Is there a complete gap above band 4 of a hexagonal lattice with plane group p3?

An atom in the infinite continuum has H = −∇² + V with

V = −0.6 [cos x + cos y + cos(x − y)] + 0.5 [sin x − sin y − sin(x − y)] + 0.2 [sin(2x − y) − sin(x − 2y) − sin(x + y)] + 0.2 [cos 2x + cos 2y + cos(2x − 2y)].

The coordinates are the phases bᵢ·r of the cell's reciprocal basis, so ∇² = ∂x² + ∂x∂y + ∂y², with energies in units of ħ²b₁²/2m. Reciprocal vectors G = (h, j) have integer entries, and |G|² = h² + hj + j². Bound Δ = min E₅(k) − max E₄(k), over the whole Brillouin zone of the primitive cell.

Bounds are rounded outwards (lower ones down, upper ones up), and squared distances are rounded up. Percentages and bounds on Δ come from the printed numbers, unless marked “before rounding” or “by slope”.

Term by term V ≥ −(0.6×3 + 0.5×3 + 0.2×3 + 0.2×3) = −4.5, and subdividing the cell proves V ≥ v = −1.42. Treated as separate oscillators (uncertified), the wells give Δ ≈ 0.72.

well at (in units of π) | per primitive cell | V | curvatures κ | quanta √(2κ) | lowest level
(0.42, 0.09) | 3 | −1.41 | 0.785, 1.32 | 1.25, 1.62 | 0.03
(4/3, 2/3) | 1 | −0.70 | 0.800, 0.800 | 1.26, 1.26 | 0.56

Symmetry and time reversal leave 1/6 of the zone, a triangle with corners Γ = (0, 0), K′ = (2/3, −1/3) and K = (1/3, 1/3), where |k|² ≤ 1/3. Plane waves up to a cutoff give upper bounds. On the rest H(k) ≥ d(G) = (|G| − |k|max)² − 1.42. If every d exceeds 1.5, subtracting Σ V|G⟩⟨G|V/(d − 1.5) over them (Schur) gives a lower matrix, whose levels below 1.5 are lower bounds at every k. Where a coarse search puts the edges, the two matrices give:

G² up to | waves | least d | E₄ at K′ | E₅ at (4/15, −2/15)
3 | 13 | (√4 − 0.577)² − 1.42 ≈ 0.6 | ≤ 1.013, no lower bound | ≤ 1.229, no lower bound
4 | 19 | (√7 − 0.577)² − 1.42 ≈ 2.9 | [0.856, 0.935] | [1.116, 1.184]
13 | 55 | (√16 − 0.577)² − 1.42 ≈ 10.3 | [0.90825, 0.90838] | [1.167977, 1.168017]
27 | 97 | (√28 − 0.577)² − 1.42 ≈ 20.8 | [0.908279, 0.908280] | [1.167991, 1.167992]

With 97 waves, the symmetry points and corners show that Δ ≤ 1.181 − 0.908 = 0.273:

k | levels for V = 0 | lower bands, roughly | E₄ | E₅
Γ | 0, 1 (×6) | −0.59, 0.33, 0.33 | [0.413, 0.414] | [1.180, 1.181]
M = (1/2, 0) | 1/4 (×2), 3/4 (×2), 7/4 (×4) | −0.54, −0.01, 0.29 | [0.770, 0.771] | [1.365, 1.366]
K′ | 1/3 (×3), 4/3 (×3) | −0.54, −0.02, 0.25 | [0.908, 0.909] | [1.226, 1.227]

In between, use that H(k) − |k|² is affine in k. Cut the domain into six cells and freeze the four lowest states of each centre. Their top Ritz value is at least E₄ and convex in k, so the corners prove E₄ ≤ 1.016:

corners | top Ritz value there
Γ, (1/3, −1/6), (1/6, 1/6) | 0.438, 0.756, 0.753
(1/6, 1/6), (1/3, −1/6), (1/3, 1/12) | 0.750, 0.768, 0.786
(1/6, 1/6), (1/3, 1/12), K | 0.755, 0.788, 1.001
(1/3, −1/6), (1/2, 0), (1/3, 1/12) | 0.798, 0.819, 0.775
(1/3, −1/6), K′, (1/2, 0) | 0.800, 1.007, 0.834
(1/3, 1/12), (1/2, 0), K | 0.786, 0.798, 1.016

For E₅, cut the domain afresh, and in each cell add to the lower matrix a large multiple of the projector on the centre's four lowest states. That has rank four, so the least eigenvalue μ is still at most E₅. For any point c, μ − |k − c|² is concave in k, so its least value at the corners bounds the whole cell. With rounded entries this gives E₅ ≥ 1.077:

corners | μ there | c | squared distance to c | least difference
Γ, (1/3, −1/6), (1/6, 1/6) | 1.127, 1.135, 1.129 | (0.15, 0.01) | 0.025, 0.033, 0.028 | 1.101
(1/6, 1/6), (1/3, −1/6), (1/3, 1/12) | 1.132, 1.114, 1.226 | (0.27, −0.04) | 0.033, 0.013, 0.028 | 1.099
(1/6, 1/6), (1/3, 1/12), K | 1.141, 1.224, 1.145 | (0.25, 0.25) | 0.021, 0.021, 0.021 | 1.120
(1/3, −1/6), (1/2, 0), (1/3, 1/12) | 1.077, 1.320, 1.240 | (1/3, −1/6) | 0, 0.084, 0.063 | 1.077
(1/3, −1/6), K′, (1/2, 0) | 1.096, 1.154, 1.312 | (0.38, −0.19) | 0.002, 0.062, 0.074 | 1.092
(1/3, 1/12), (1/2, 0), K | 1.231, 1.357, 1.149 | K | 0.063, 0.084, 0 | 1.149

Conversely, E₄ ≥ 0.90827936 at K′ and E₅ ≤ 1.16785884 at about (0.251, −0.125), found by the bisection below, so Δ ≤ 0.25957948. The slack is the distance to that, as a share of its size. Now bisect the worst cell repeatedly, each half keeping its parent's bound if that is better. Here the corner values and distances aren't rounded. For comparison, the last column uses only that √(E + 1.42) has slope at most 1 in k, with at least as many cells.

cells | max E₄ ≤ | min E₅ ≥ | Δ ≥ | slack | time | Δ ≥, by slope
1 + 1 | 1.133 | 0.883 | −0.250 | 196% | 18 ms | −1.557
6 + 6 | 1.016 | 1.077 | 0.061 | 77% | 0.1 s | −0.702
24 + 24 | 0.912 | 1.154 | 0.242 | 6.8% | 0.5 s | −0.193
100 + 100 | 0.90828 | 1.16758 | 0.25930 | 0.11% | 1.9 s | 0.070
100 + 400 | 0.90827957 | 1.16785869 | 0.25957912 | 0.00014% | 7.7 s | 0.186

So 0.25957912 ≤ Δ ≤ 0.25957948, and the gap is complete. Before rounding, the cutoff's uncertainty in the two levels behind the upper bound makes up 92% of this interval. Discarding the cells whose bounds rule them out puts the maximum within 0.00057 of K′ and the minimum within 0.003 of (0.251, −0.125), up to symmetry, so the gap is indirect. The symmetry points and corners alone overestimate Δ by at least 1.18 − 0.909 − 0.2596 = 0.0114. The oscillator estimate is about 2.8 times the gap.

The same proof at other depths gives:

V scaled by | max E₄ | min E₅ | Δ
0.25 | [1.282, 1.283] | [1.051, 1.052] | [−0.232, −0.230]
0.5 | [1.186, 1.187] | [1.123, 1.126] | [−0.064, −0.060]
0.75 | [1.057, 1.058] | [1.170, 1.171] | [0.112, 0.114]
1 | [0.90827936, 0.90827957] | [1.16785869, 1.16785884] | [0.25957912, 0.25957948]

The gap opens between 0.5 and 0.75 times this depth.